Temple and Schur bounds for Fe₄ as a sulfide-bridged cubane

All 4 sites are Fe²⁺ (s = 2). H = Σ J Sᵢ·Sⱼ over 6 bonds (model values, cm⁻¹):
J = 150 on 1–3, 2–4, 3–4
J = 120 on 1–2
J = 50 on 1–4, 2–3
Bound E(S), the lowest energy of total spin S, and find the ground state's spin.

Bounds are rounded outwards (lower ones down, upper ones up), and the squared elements w and the terms of Schur's sum are rounded up. Errors and differences come from the printed numbers.

With S(…) summing spins, H is H₀ = 50 S₁·S₄ + 50 S₂·S₃ + 150 S(1,4)·S(2,3) plus V = −30 S₁·S₂. If S(1,4) and S(2,3) have spins a and b, H₀ has Kambe's levels ε = −50 a(a+1) − 50 b(b+1) + 75 S(S+1) − 600. Also −30 S₁·S₂ ≥ −30×2×2 = −120.

By Weyl, a sector's nth level is at least its nth ε − 120; ρ is this bound for n = 2. Its first Kambe state has ⟨H⟩ = η ≥ E, where each bond of V adds J × projection factors × the dot product of the groups it joins. V's squared elements w to other states follow from 6j symbols, and only nonzero ones are listed. Temple gives E ≥ η − Σw/(ρ − η) if η < ρ. The Schur complement gives E ≥ L if L < ρ and Σ w/(ε − 120 − L) ≤ η − L.

S = 0, 5 multiplets: (a, b) = (4, 4) at ε = −2600, (3, 3) at −1800, (2, 2) at −1200, (1, 1) at −800, …
  η = −2600 − 30×(1/2)×(1/2)×(−20) = −2450, and ρ = −1920.
  To (3, 3) at −1800: w = 30²×9/7 < 1157.15
  Temple: E ≥ −2450 − 1157.15/530 ≥ −2452.19.
  Schur: L = −2452.18 works, as 1157.15/532.18 ≤ 2.17436 ≤ 2.18.

S = 1, 12 multiplets: (a, b) = (4, 4) at ε = −2450, (3, 4) at −2050, (4, 3) at −2050, (3, 3) at −1650, …
  η = −2450 − 30×(1/2)×(1/2)×(−19) = −2307.5, and ρ = −2170.
  To (3, 4) at −2050: w = 30²×5/16 = 281.25
  To (4, 3) at −2050: w = 30²×5/16 = 281.25
  To (3, 3) at −1650: w = 30²×135/112 < 1084.9
  Temple: E ≥ −2307.5 − 1647.4/137.5 ≥ −2319.49.
  Schur: L = −2313.42 works, as 281.25/143.42 + 281.25/143.42 + 1084.9/543.42 ≤ 1.9611 + 1.9611 + 1.9965 = 5.9187 ≤ 5.92.

Diagonalization certifies −2451.56646 ≤ E(0) ≤ −2451.56645. Errors from that upper end, relative to η − E ≈ −2450 + 2451.56645 = 1.56645, with Schur and Ritz keeping the lowest Kambe states exactly:
  Weyl: ≥ −2720 (17136%)
  Temple: ≥ −2452.19 (40%)
  1 state: ≥ −2452.18 (39%), ≤ −2450 (100%)
  2 states: ≥ −2451.56732 (0.056%), ≤ −2451.5604 (0.39%)
  3 states: ≥ −2451.56646 (<0.01%), ≤ −2451.56643 (<0.01%)
With the true second level, about −1715.122, in place of ρ, Temple's formula would give −2450 − 1157.15/734.878 ≈ −2451.5746, an error of 0.52%.

For other spins Weyl gives E(2) ≥ −2270 from (4, 4), E(3) ≥ −1820 from (4, 4), E(4) ≥ −1220 from (4, 4), and no less for the rest. So S = 0 is lowest, by between −2313.42 + 2451.56645 = 138.14645 and −2307.5 + 2451.56646 = 144.06646 cm⁻¹.